Two-electron density-matrix bounds for triplet CuN, (12e, 8o)

The bond length is set to 1.76 Å. H is the Coulomb Hamiltonian of 12 electrons in the 8 natural orbitals of a ³A₂ CASSCF/cc-pVDZ solution, with 12 inner orbitals (7 a₁, 1 a₂, 2 b₁, 2 b₂) kept full. This finite model is defined by its integrals in double precision, and its lower bounds say nothing about the continuum.

Orbitals (C2v labels; main atomic weights):
1 (a₁): N 2sσ
2 (b₁), 3 (b₂): Cu 3dπ
4 (a₁): σ; N 2p 50%, Cu 4s 37%
5 (a₁): σ; Cu 3d 73%, N 2p 25%
6 (b₁), 7 (b₂): N 2pπ
8 (a₁): σ*; Cu 4s 55%, N 2p 23%

The determinant Φ with occupations |22222110⟩ and unpaired spins up lies at −1693.2858 hartree. E is H's lowest triplet eigenvalue, in millihartree (mEh) from there, and −E will be called the correlation energy. How closely does each positivity condition bound E, and what does it forbid?

Energy bounds are rounded outwards (lower ones down, upper ones up). The gaps and percentages that follow come from the printed numbers, and are rounded down where marked ≥.

⟨H⟩ is linear in the one- and two-electron density matrices (the moments), so its minimum under conditions that every state obeys is a lower bound, here certified in interval arithmetic. The minimizing moments are called the optimum. With annihilators a, occupations n = a†a and their total N, ⟨B†B⟩ ≥ 0 for any linear combination B of monomials aa (D), a†a† (Q) or a†a (G). For aaa (T1) or a†aa (T2), the three-electron terms cancel in ⟨B†B + BB†⟩ ≥ 0. With S_z = S = 1, the sum rules are ⟨X(N↑ − 7)⟩ = ⟨X(N↓ − 5)⟩ = ⟨XS₊⟩ = 0 for X = 1 or a†a. They fix 21 ↑↑, 35 ↑↓ and 10 ↓↓ electron pairs, and 0, 3 and 3 hole pairs. The 876 distinct moments fill blocks of these sizes.
operators | A₁ | A₂ | B₁ | B₂
D, Q, ΔS_z = 0 | 24 | 8 | 16 | 16
D, Q, ΔS_z = ±1 | 8 | 4 | 8 | 8
G, ΔS_z = 0 | 48 | 16 | 32 | 32
G, ΔS_z = ±1 | 24 | 8 | 16 | 16
T1, ΔS_z = ±1/2 | 64 | 48 | 56 | 56
T1, ΔS_z = ±3/2 | 12 | 16 | 14 | 14
T2, ΔS_z = ±1/2 | 224 | 144 | 184 | 184
T2, ΔS_z = ±3/2 | 64 | 48 | 56 | 56

H couples Φ by V = 151 mEh to a function with occupations |22220112⟩ that lies Δ = 797 above it, so those two alone reach about Δ/2 − √(V² + Δ²/4) = −28. Full CI (96 ³A₂ functions) gives a state Ψ with the leading weights |22222110⟩ 0.914, |22220112⟩ 0.020, |22202112⟩ 0.016, |21221211⟩ 0.013, |22121121⟩ 0.013, |22212111⟩ 0.0064 and occupations 1.999, 1.979, 1.979, 1.954, 1.918, 1.021, 1.021, 0.129. Ψ proves E ≤ −65.4978 and is numerically exact, so a lower bound's gap to that is its own slack. Among cheaper upper bounds, CISD (47 functions) gives −56.7 and CISDT (84 functions) gives −65.01, with excitations counted by orbital occupations.

In the ladder, Pauli caps each spin orbital at one electron. An eigenvalue is the least value of a condition's mean square over B with coefficients of norm 1, and the last column has those below −10⁻⁵ of the next two conditions, at each optimum.
conditions | E ≥ | gap | gap over −E | seconds | eigenvalues
D | −18292 | 18226.5022 | 27828% | 0.6 | Q −5.0, G −31
D+Pauli | −13929 | 13863.5022 | 21166% | 0.5 | Q −1.0, G −9.1
DQ | −400 | 334.5022 | 511% | 0.7 | G −0.89, T1 −0.44
DG | −109.3 | 43.8022 | 67% | 1.0 | Q −0.14, T1 −0.062
DQG | −69.53 | 4.0322 | 6.2% | 1.3 | T1 −0.0060, T2 −0.015
DQG+T1 | −68.70 | 3.2022 | 4.9% | 2.3 | T2 −0.0081
DQG+T2 | −65.5101 | 0.0123 | 0.019% | 14 | –
DQG+T1+T2 | −65.5101 | 0.0123 | 0.019% | 18 | –

D alone lets orbital 1 [N 2sσ] hold 5.22 electrons, and Pauli closes 24% of the D gap.

The D+Pauli optimum violates Q, for example on orbitals 6, 7 [N 2pπ]. For B = a†₆↑a†₇↑, B†B = (1−n₆↑)(1−n₇↑) = 1 − n₆↑ − n₇↑ + n₆↑n₇↑ has the rounded mean 0.000 in Ψ, but −0.983 in that optimum. In all, Q closes 98% of the D+Pauli gap. Imposing this inequality alone gains next to nothing. All of Q on these 2 orbitals gives E ≥ −13740, or 1.4% of the gain from Q.

The DQ optimum violates G, for example on orbitals 2, 3 [Cu 3dπ], 5 [σ], 7 [N 2pπ] and 8 [σ*]. Take B₁ = n₂↓, B₂ = a†₇↓a₃↓ and B₃ = a†₅↑a₈↑.
rounded mean of | Ψ | DQ
B₁†B₁ = n₂↓ | 0.979 | 0.614
B₂†B₂ = n₃↓(1−n₇↓) = n₃↓ − n₃↓n₇↓ | 0.977 | 0.609
B₃†B₃ = (1−n₅↑)n₈↑ = n₈↑ − n₅↑n₈↑ | 0.040 | 0.209
B₁†B₂ = n₂↓a†₇↓a₃↓ | −0.006 | −0.303
B₁†B₃ = n₂↓a†₅↑a₈↑ | 0.032 | 0.146
B₂†B₃ = a†₃↓a₇↓a†₅↑a₈↑ = a†₃↓a†₅↑a₈↑a₇↓ | 0.079 | 0.306
For B = B₁ + B₂ − 2B₃, the last column gives ⟨B†B⟩ = 0.614 + 0.609 + 4×0.209 − 2×0.303 − 4×0.146 − 4×0.306 = −0.355, against 1.660 in Ψ. In all, G closes 99% of the DQ gap. Imposing this 3×3 block alone gives E ≥ −398, or 0.6% of the gain from G. All of G on these 5 orbitals gives E ≥ −342, or 18% of that gain.

The DG optimum violates Q, for example on orbitals 4, 5 [σ] and 8 [σ*]. Take B₁ = a†₈↑a†₈↓, B₂ = a†₄↑a†₄↓ and B₃ = a†₅↑a†₅↓.
rounded mean of | Ψ | DG
B₁†B₁ = (1−n₈↑)(1−n₈↓) = 1 − n₈↑ − n₈↓ + n₈↑n₈↓ | 0.915 | 0.709
B₂†B₂ = (1−n₄↑)(1−n₄↓) = 1 − n₄↑ − n₄↓ + n₄↑n₄↓ | 0.017 | 0.031
B₃†B₃ = (1−n₅↑)(1−n₅↓) = 1 − n₅↑ − n₅↓ + n₅↑n₅↓ | 0.024 | 0.015
B₁†B₂ = a₈↓a₈↑a†₄↑a†₄↓ = a†₄↑a†₄↓a₈↓a₈↑ | −0.123 | −0.195
B₁†B₃ = a₈↓a₈↑a†₅↑a†₅↓ = a†₅↑a†₅↓a₈↓a₈↑ | −0.135 | −0.164
B₂†B₃ = a₄↓a₄↑a†₅↑a†₅↓ = a†₅↑a†₅↓a₄↓a₄↑ | 0.016 | −0.016
For B = B₁ + 2B₂ + 2B₃, the last column gives ⟨B†B⟩ = 0.709 + 4×0.031 + 4×0.015 − 4×0.195 − 4×0.164 − 8×0.016 = −0.671, against 0.175 in Ψ. In all, Q closes 91% of the DG gap. Imposing this 3×3 block alone gives E ≥ −104.2, or 13% of the gain from Q. All of Q on these 3 orbitals gives E ≥ −99.7, or 24% of that gain.

The DQG optimum violates T1, for example on orbitals 4, 5 [σ] and 8 [σ*]. Take B₁ = a₅↓a₄↓a₄↑ and B₂ = a₈↓a₈↑a₅↓ (braces are anticommutators).
rounded mean of | Ψ | DQG
{B₁†, B₁} = n₄↑n₄↓n₅↓ + (1−n₄↑)(1−n₄↓)(1−n₅↓) = 1 − n₄↑ − n₄↓ − n₅↓ + n₄↑n₄↓ + n₄↑n₅↓ + n₄↓n₅↓ | 0.932 | 0.923
{B₂†, B₂} = n₅↓n₈↑n₈↓ + (1−n₅↓)(1−n₈↑)(1−n₈↓) | 0.018 | 0.020
{B₁†, B₂} = [n₅↓ + (1−n₅↓)]a†₄↑a†₄↓a₈↓a₈↑ = a†₄↑a†₄↓a₈↓a₈↑ | −0.123 | −0.144
In the last column the cross term's size exceeds the Cauchy–Schwarz limit √(0.923×0.020) = 0.136. For B = B₁ + 6B₂, ⟨B†B + BB†⟩ = 0.923 + 36×0.020 − 12×0.144 = −0.085, against 0.104 in Ψ. In all, T1 closes 21% of the DQG gap. Imposing this 2×2 block alone gives E ≥ −69.49, or 4.8% of the gain from T1. All of T1 on these 3 orbitals gives E ≥ −69.40, or 16% of that gain.

The DQG optimum violates T2, for example on orbitals 4, 5 [σ] and 8 [σ*]. Take B₁ = a†₈↑a₅↓a₄↓ and B₂ = a†₄↑a₈↓a₅↓.
rounded mean of | Ψ | DQG
{B₁†, B₁} = n₄↓n₅↓(1−n₈↑) + (1−n₄↓)(1−n₅↓)n₈↑ = n₈↑ + n₄↓n₅↓ − n₄↓n₈↑ − n₅↓n₈↑ | 0.9157 | 0.9047
{B₂†, B₂} = (1−n₄↑)n₅↓n₈↓ + n₄↑(1−n₅↓)(1−n₈↓) | 0.0186 | 0.0207
{B₁†, B₂} = [n₅↓ + (1−n₅↓)]a†₄↑a†₄↓a₈↓a₈↑ = a†₄↑a†₄↓a₈↓a₈↑ | −0.1229 | −0.1440
In the last column the cross term's size exceeds the Cauchy–Schwarz limit √(0.9047×0.0207) = 0.1368. For B = B₁ + 6B₂, ⟨B†B + BB†⟩ = 0.9047 + 36×0.0207 − 12×0.1440 = −0.0781, against 0.1105 in Ψ. In all, T2 closes 99.7% of the DQG gap. Imposing this 2×2 block alone gives E ≥ −69.49, or 1.0% of the gain from T2. All of T2 on these 3 orbitals gives E ≥ −69.15, or 9.5% of that gain.

The DQG+T1 optimum violates T2, for example on orbitals 4, 5 [σ], 6 [N 2pπ] and 8 [σ*]. Take B₁ = a†₆↑a₈↓a₆↓, B₂ = a†₈↑a₈↓a₄↓ and B₃ = a†₈↑a₈↓a₅↓.
rounded mean of | Ψ | DQG+T1
{B₁†, B₁} = (1−n₆↑)n₆↓n₈↓ + n₆↑(1−n₆↓)(1−n₈↓) = n₆↑ − n₆↑n₆↓ − n₆↑n₈↓ + n₆↓n₈↓ | 0.9265 | 0.9177
{B₂†, B₂} = n₄↓(1−n₈↑)n₈↓ + (1−n₄↓)n₈↑(1−n₈↓) | 0.0176 | 0.0203
{B₃†, B₃} = n₅↓(1−n₈↑)n₈↓ + (1−n₅↓)n₈↑(1−n₈↓) | 0.0051 | 0.0023
{B₁†, B₂} = −[n₈↓ + (1−n₈↓)]a†₆↓a†₈↑a₆↑a₄↓ = −a†₆↓a†₈↑a₆↑a₄↓ | −0.0387 | −0.0387
{B₁†, B₃} = −[n₈↓ + (1−n₈↓)]a†₆↓a†₈↑a₆↑a₅↓ = −a†₆↓a†₈↑a₆↑a₅↓ | 0.0237 | 0.0278
{B₂†, B₃} = [(1−n₈↑)n₈↓ − n₈↑(1−n₈↓)]a†₄↓a₅↓ = −(n₈↑ − n₈↓)a†₄↓a₅↓ | 0.0035 | 0.0077
For B = B₁ + 5B₂ − 13B₃, the last column gives ⟨B†B + BB†⟩ = 0.9177 + 25×0.0203 + 169×0.0023 − 10×0.0387 − 26×0.0278 − 130×0.0077 = −0.2969, against 0.7702 in Ψ. In all, T2 closes 99.6% of the DQG+T1 gap. Imposing this 3×3 block alone gives E ≥ −68.67, or 0.9% of the gain from T2. All of T2 on these 4 orbitals gives E ≥ −68.43, or 8.5% of that gain.

The optima's moments, here and above, are uncertified. In this selection, n with no arrow counts both spins, and S is an orbital's spin.
rounded mean of | Ψ | DQG+T1+T2 | DQG+T1 | DQG | DQ
n₁ | 1.999 | 1.999 | 1.998 | 1.998 | 1.921
n₂, n₃ | 1.979 | 1.979 | 1.974 | 1.973 | 1.614
n₄ | 1.954 | 1.954 | 1.940 | 1.934 | 1.728
n₅ | 1.918 | 1.918 | 1.911 | 1.910 | 1.584
n₆, n₇ | 1.021 | 1.021 | 1.029 | 1.032 | 1.389
n₈ | 0.129 | 0.129 | 0.146 | 0.148 | 0.762
a†₈↑a†₈↓a₅↓a₅↑ | −0.135 | −0.135 | −0.134 | −0.132 | −0.261
a†₈↑a†₈↓a₄↓a₄↑ | −0.123 | −0.123 | −0.137 | −0.144 | −0.047
a†₅↑a†₅↓a₄↓a₄↑ | 0.016 | 0.016 | 0.019 | 0.018 | 0.025
S₆·S₇ | 0.240 | 0.240 | 0.236 | 0.234 | 0.070
S₅·S₈ | −0.021 | −0.021 | −0.023 | −0.025 | −0.021

So −65.5101 ≤ E ≤ −65.4978. CISD provably holds at least 56.7/69.53 ≥ 81.5% of the correlation energy by DQG, and 56.7/65.5101 ≥ 86.5% by DQG+T1+T2.